Barta's rule for hard-core bosons on a triangular prism

The bonds ⟨ij⟩ are 1–2, 1–3, 1–4, 2–3, 2–5, 3–6, 4–5, 4–6, 5–6. N bosons, at most one to a site, have H = Σ [V nᵢnⱼ + t(bᵢ†bⱼ + bⱼ†bᵢ)]. Does Barta's rule, that E₀ ≥ min Hψ/ψ for positive ψ, apply to the lowest level E₀ of the sector named? Enclose that level.
  (a) N = 3; t = 1; V = 8; odd under the site swap (1 4)(2 5)(3 6) and odd under the site swap (1 4)(2 6)(3 5)
  (b) N = 3; t = 3; V = 8; odd under the site swap (1 4)(2 5)(3 6) and odd under the site swap (1 4)(2 6)(3 5)
  (c) N = 3; t = 1; V = 1; odd under the site swap (1 4)(2 5)(3 6) and odd under the site swap (1 4)(2 6)(3 5)

Bounds are rounded outwards (lower ones down, upper ones up). Percentages come from the rounded numbers as printed.

(a) The amplitudes (with their weights) are ψ₁ on 111000 (2), ψ₂ on 110100 (4), ψ₃ on 110010 (4), ψ₄ on 110001 (4), ψ₅ on 100011 (2), ψ₆ on 011010 (4). The weight w counts the configurations that share an amplitude, up to a sign. H is symmetric for the squared norm Σ wψ², and ⟨H⟩ = Σ wψ(Hψ)/Σ wψ². Now
  (Hψ)₁ = 24ψ₁ + 2ψ₄ − ψ₅
  (Hψ)₂ = 16ψ₂ + ψ₃ + ψ₄ − ψ₅
  (Hψ)₃ = ψ₂ + 15ψ₃ + 2ψ₄ + ψ₆
  (Hψ)₄ = ψ₁ + ψ₂ + 2ψ₃ + 7ψ₄ + ψ₅ + ψ₆
  (Hψ)₅ = −ψ₁ − 2ψ₂ + 2ψ₄ + 8ψ₅ − 2ψ₆
  (Hψ)₆ = ψ₃ + ψ₄ − ψ₅ + 16ψ₆
The rule needs every off-diagonal element of H to be negative or zero. Around ψ₄ → ψ₂ → ψ₃ → ψ₄ the elements are 1, 1, 2. An odd number are positive, and changing the signs of amplitudes keeps the elements' product. So they cannot all be made negative, and the rule does not apply.

For an upper bound, ψ = (−1, −1, −1, 6, −6, −1) has Hψ = (−6, −5, −5, 31, −31, −5) and ⟨H⟩ = (12 + 20 + 20 + 744 + 372 + 20)/(2 + 4 + 4 + 144 + 72 + 4) = 594/115 ≤ 5.1653. Yet (1, 1, 1, 3, 1, 1) goes to (29, 19, 23, 27, 9, 19), from which the rule would give the false E₀ ≥ 9.

Making every off-diagonal element negative can only lower E₀, as replacing ψ by |ψ| shows, and then the rule holds. That matrix maps (2, 3, 3, 12, 12, 3) to (12, 21, 15, 58, 58, 21), so E₀ ≥ 29/6 ≥ 4.8333. Completing squares keeps the signs:
  ⟨ψ|H − 5|ψ⟩ = (2/19)(19ψ₁ + 2ψ₄ − ψ₅)² + (2/5)(ψ₂ + 10ψ₃ + 2ψ₄ + ψ₆)² + (1/133)(−19ψ₂ + 20ψ₄ + 28ψ₅ − 19ψ₆)² + (2/455)(53ψ₂ + 26ψ₄ + 53ψ₆)² + (1/4823)(371ψ₂ − 201ψ₆)² + (7480/371)ψ₆² ≥ 0,
so E₀ ≥ 5.

Hence 5 ≤ E₀ ≤ 5.1653, a gap of 5.8% of the trial energy's depth below the best unsymmetrized configuration (at 8). Numerically (uncertified) E₀ ≈ 5.1648, so the lower bound has over 99% of the slack.

(b) Now
  (Hψ)₁ = 24ψ₁ + 6ψ₄ − 3ψ₅
  (Hψ)₂ = 16ψ₂ + 3ψ₃ + 3ψ₄ − 3ψ₅
  (Hψ)₃ = 3ψ₂ + 13ψ₃ + 6ψ₄ + 3ψ₆
  (Hψ)₄ = 3ψ₁ + 3ψ₂ + 6ψ₃ + 5ψ₄ + 3ψ₅ + 3ψ₆
  (Hψ)₅ = −3ψ₁ − 6ψ₂ + 6ψ₄ + 8ψ₅ − 6ψ₆
  (Hψ)₆ = 3ψ₃ + 3ψ₄ − 3ψ₅ + 16ψ₆
Around ψ₄ → ψ₂ → ψ₃ → ψ₄ the elements are 3, 3, 6, so again the rule does not apply.

For an upper bound, ψ = (−4, −3, −3, 11, −11, −3) has Hψ = (3, 9, 9, −26, 26, 9) and ⟨H⟩ = (−24 − 108 − 108 − 1144 − 572 − 108)/(32 + 36 + 36 + 484 + 242 + 36) = −1032/433 ≤ −2.3833. Yet (1, 1, 1, 3, 1, 1) goes to (39, 25, 37, 33, 11, 25), from which the rule would give the false E₀ ≥ 11.

With its off-diagonal elements made negative, H maps (3, 3, 4, 8, 8, 3) to (0, −12, −14, −35, −29, −12), so E₀ ≥ −35/8 = −4.375. Better,
  ⟨ψ|H + 3|ψ⟩ = (2/3)(9ψ₁ + 2ψ₄ − ψ₅)² + (1/4)(3ψ₂ + 16ψ₃ + 6ψ₄ + 3ψ₆)² + (1/12)(−9ψ₂ + 10ψ₄ + 16ψ₅ − 9ψ₆)² + (3/4)(5ψ₂ + 4ψ₄ + 5ψ₆)² + (1/772)(193ψ₂ − 111ψ₆)² + (6232/193)ψ₆² ≥ 0,
so E₀ ≥ −3.

Hence −3 ≤ E₀ ≤ −2.3833, a gap of 5.9% of the trial energy's depth below the best unsymmetrized configuration (at 8). Numerically E₀ ≈ −2.3893, so the lower bound has over 99% of the slack.

(c) Now
  (Hψ)₁ = 3ψ₁ + 2ψ₄ − ψ₅
  (Hψ)₂ = 2ψ₂ + ψ₃ + ψ₄ − ψ₅
  (Hψ)₃ = ψ₂ + ψ₃ + 2ψ₄ + ψ₆
  (Hψ)₄ = ψ₁ + ψ₂ + 2ψ₃ + ψ₅ + ψ₆
  (Hψ)₅ = −ψ₁ − 2ψ₂ + 2ψ₄ + ψ₅ − 2ψ₆
  (Hψ)₆ = ψ₃ + ψ₄ − ψ₅ + 2ψ₆
Around ψ₄ → ψ₂ → ψ₃ → ψ₄ the elements are 1, 1, 2, so again the rule does not apply.

For an upper bound, ψ = (−3, −2, −2, 6, −6, −2) has Hψ = (9, 6, 6, −17, 17, 6) and ⟨H⟩ = (−54 − 48 − 48 − 408 − 204 − 48)/(18 + 16 + 16 + 144 + 72 + 16) = −135/47 ≤ −2.8723. Yet (1, 1, 1, 3, 1, 1) goes to (8, 5, 9, 6, 2, 5), from which the rule would give the false E₀ ≥ 2.

With its off-diagonal elements made negative, H maps (5, 5, 7, 11, 10, 5) to (−17, −18, −25, −39, −37, −18), so E₀ ≥ −37/10 = −3.7. Better,
  ⟨ψ|H + 3|ψ⟩ = (1/3)(6ψ₁ + 2ψ₄ − ψ₅)² + (ψ₂ + 4ψ₃ + 2ψ₄ + ψ₆)² + (1/15)(3ψ₂ + 10ψ₄ + 7ψ₅ + 3ψ₆)² + (1/110)(−27ψ₂ + 22ψ₅ − 27ψ₆)² + (1/5698)(259ψ₂ − 181ψ₆)² + (1560/259)ψ₆² ≥ 0,
so E₀ ≥ −3.

Hence −3 ≤ E₀ ≤ −2.8723, a gap of 3.3% of the trial energy's depth below the best unsymmetrized configuration (at 1). Numerically E₀ ≈ −2.8730, so the lower bound has over 99% of the slack.